Cluster expansion of a lattice gas on the ABC-stacked kagome lattice: how to share the energy among clusters

The infinite ABC-stacked kagome lattice has sites (3,0,0), (1,1,0), (0,1,1), repeated with periods (2,0,1), (0,2,−1) and (−2,2,1), with metric R² = x² + xy + y² + 4z². Each site has an occupation n = 0 or 1, and H = Σ V nᵢnⱼ + Σ W nᵢnⱼnₖ − Σ μ nᵢ, counting each pair once, with couplings labelled by symmetry class. W₁ acts on every image of the equilateral triangle (2,−1,0), (3,0,0), (1,1,0) (2/3 per site). W₂ acts on every image of the triangle (1,1,0), (0,1,1), (1,2,1) (2 per site).

class | R² | example | pairs per site
1 | 3 | (3,0,0) to (1,1,0) | 2
2 | 5 | (1,1,0) to (0,1,1) | 2

Bound the ground-state energy per site, E₀, for (V₁, V₂, W₁, W₂, μ) = (3, −1, 1, 1, 7), (10, 1, −1, −1, 5) and (6, −4, 3, −1, 11).

With spatial averages θ = ⟨n⟩, P = ⟨nᵢnⱼ⟩ and T = ⟨nᵢnⱼnₖ⟩, the energy per site is E = 2V₁P₁ + 2V₂P₂ + (2/3)W₁T₁ + 2W₂T₂ − μθ. If a cluster's energy ε averages to E over its symmetry images, then E₀ ≥ min ε. Equal shares divide each coefficient by the number of such terms in the cluster. Optimized shares, from a linear program, move weight between terms that are congruent under the lattice's symmetries. Consistent marginals also allow differences of congruent products that are not in H, which average to zero too. Every bound is checked exactly on all states. The clusters need not be nested, and a site's letter also stands for its value.

sites | cluster | terms in θ, P₁, P₂, T₁, T₂ | states up to symmetry
6 | a (1,1,0), b (−1,2,0), c (0,3,0), d (0,1,1), e (1,2,1), f (−1,3,1) | 6, 6, 6, 2, 6 | 13
7 | a (0,3,0), b (1,−1,1), c (−1,0,1), d (0,1,1), e (1,2,1), f (−1,3,1), g (0,−1,2) | 7, 6, 4, 2, 2 | 48
8 | a (2,−1,0), b (3,0,0), c (1,1,0), d (−1,2,0), e (0,3,0), f (0,1,1), g (1,2,1), k (−1,3,1) | 8, 9, 6, 3, 6 | 144
11 | a (1,1,0), b (−1,2,0), c (0,3,0), d (1,−1,1), e (−1,0,1), f (0,1,1), g (1,2,1), k (−1,3,1), l (0,−1,2), m (1,0,2), o (−1,1,2) | 11, 12, 12, 4, 12 | 576

The 6-site cluster can be checked by hand. The table below lists its states up to symmetry, with their sums of the terms in θ, P₁, P₂, T₁, T₂, and their energies.
For (3, −1, 1, 1, 7), equal shares for (θ, P₁, P₂, T₁, T₂) are (−7/6, 1, −1/3, 1/3, 1/3), which gives ε₁ ≥ −10/3.
For (10, 1, −1, −1, 5), equal shares are (−5/6, 10/3, 1/3, −1/3, −1/3), which gives ε₂ ≥ −5/3.
For (6, −4, 3, −1, 11), equal shares are (−11/6, 2, −4/3, 1, −1/3), which gives ε₃ ≥ −8.

abcdef | sums of its terms | 6ε₁ | 6ε₂ | 6ε₃
000000 | 0, 0, 0, 0, 0 | 0 | 0 | 0
000001 | 1, 0, 0, 0, 0 | −7 | −5 | −11
000011 | 2, 1, 0, 0, 0 | −8 | 10 | −10
000111 | 3, 3, 0, 1, 0 | −1 | 43 | 9
001001 | 2, 0, 1, 0, 0 | −16 | −8 | −30
001011 | 3, 1, 2, 0, 1 | −17 | 7 | −39
001100 | 2, 0, 0, 0, 0 | −14 | −10 | −22
001101 | 3, 1, 1, 0, 0 | −17 | 7 | −29
001111 | 4, 3, 2, 1, 1 | −10 | 40 | −20
011011 | 4, 2, 3, 0, 2 | −18 | 22 | −48
011110 | 4, 2, 2, 0, 0 | −20 | 24 | −36
011111 | 5, 4, 4, 1, 3 | −11 | 55 | −39
111111 | 6, 6, 6, 2, 6 | −2 | 86 | −42

For (3, −1, 1, 1, 7), take vacancies only where y ≡ 0 mod 2 (3-site cell, space group C2/m). Its moments (θ, P₁, P₂, T₁, T₂) are (2/3, 1/3, 1/3, 0, 0), so E₀ ≤ −10/3. The table gives a lowest state of each cluster under equal shares, and its lower bounds. Gaps, in brackets, are relative to the ordering energy (a uniformly random configuration’s energy minus this one’s), −13/6 + 10/3 = 7/6. Consistent marginals gain nothing over optimized shares on these clusters. An entry “same” repeats the bound to its left.

sites | lowest state | equal | optimized
6 | 011110 | −10/3 | same
7 | 1010011 | −5 (143%) | −10/3
8 | 11011110 | −47/12 (50%) | −10/3
11 | 11011011011 | −124/33 (36%) | −10/3

So E₀ = −10/3. On 7 sites equal shares pick 1010011, which, averaged over the cluster's symmetries, gives ⟨d⟩ = 0 but ⟨a⟩ = 1, although these are congruent.

For (10, 1, −1, −1, 5), take particles only where x ≡ 0 mod 2 (3-site cell, space group C2/m). Its moments are (1/3, 0, 0, 0, 0), so E₀ ≤ −5/3. Gaps, in brackets, are relative to the ordering energy, 8/3 + 5/3 = 13/3. Consistent marginals gain nothing over optimized shares on these clusters.

sites | lowest state | equal | optimized
6 | 001100 | −5/3 | same
7 | 1001001 | −15/7 (11%) | −5/3
8 | 01001100 | −15/8 (4.8%) | −5/3
11 | 01001010010 | −20/11 (3.5%) | −5/3

So E₀ = −5/3. On 7 sites equal shares pick 1001001, which gives ⟨b⟩ = 0 but ⟨a⟩ = 1.

For (6, −4, 3, −1, 11), take vacancies only at (1,1,0), (0,1,1), with periods (2,2,0), (−2,4,0), (0,2,2) (6-site cell, space group C2/c). Its moments are (2/3, 1/3, 1/2, 0, 1/3), so E₀ ≤ −8. Gaps, in brackets, are relative to the ordering energy, −9/2 + 8 = 7/2. Consistent marginals gain nothing over optimized shares on these clusters.

sites | lowest state | equal | optimized
6 | 011011 | −8 | same
7 | 1110111 | −108/7 (212%) | −8
8 | 01111111 | −215/24 (27%) | −8
11 | 01111011101 | −26/3 (19%) | −8

So E₀ = −8.

The linear programs for the two largest clusters took 0.05 s on 8 sites and 0.1 s on 11 sites.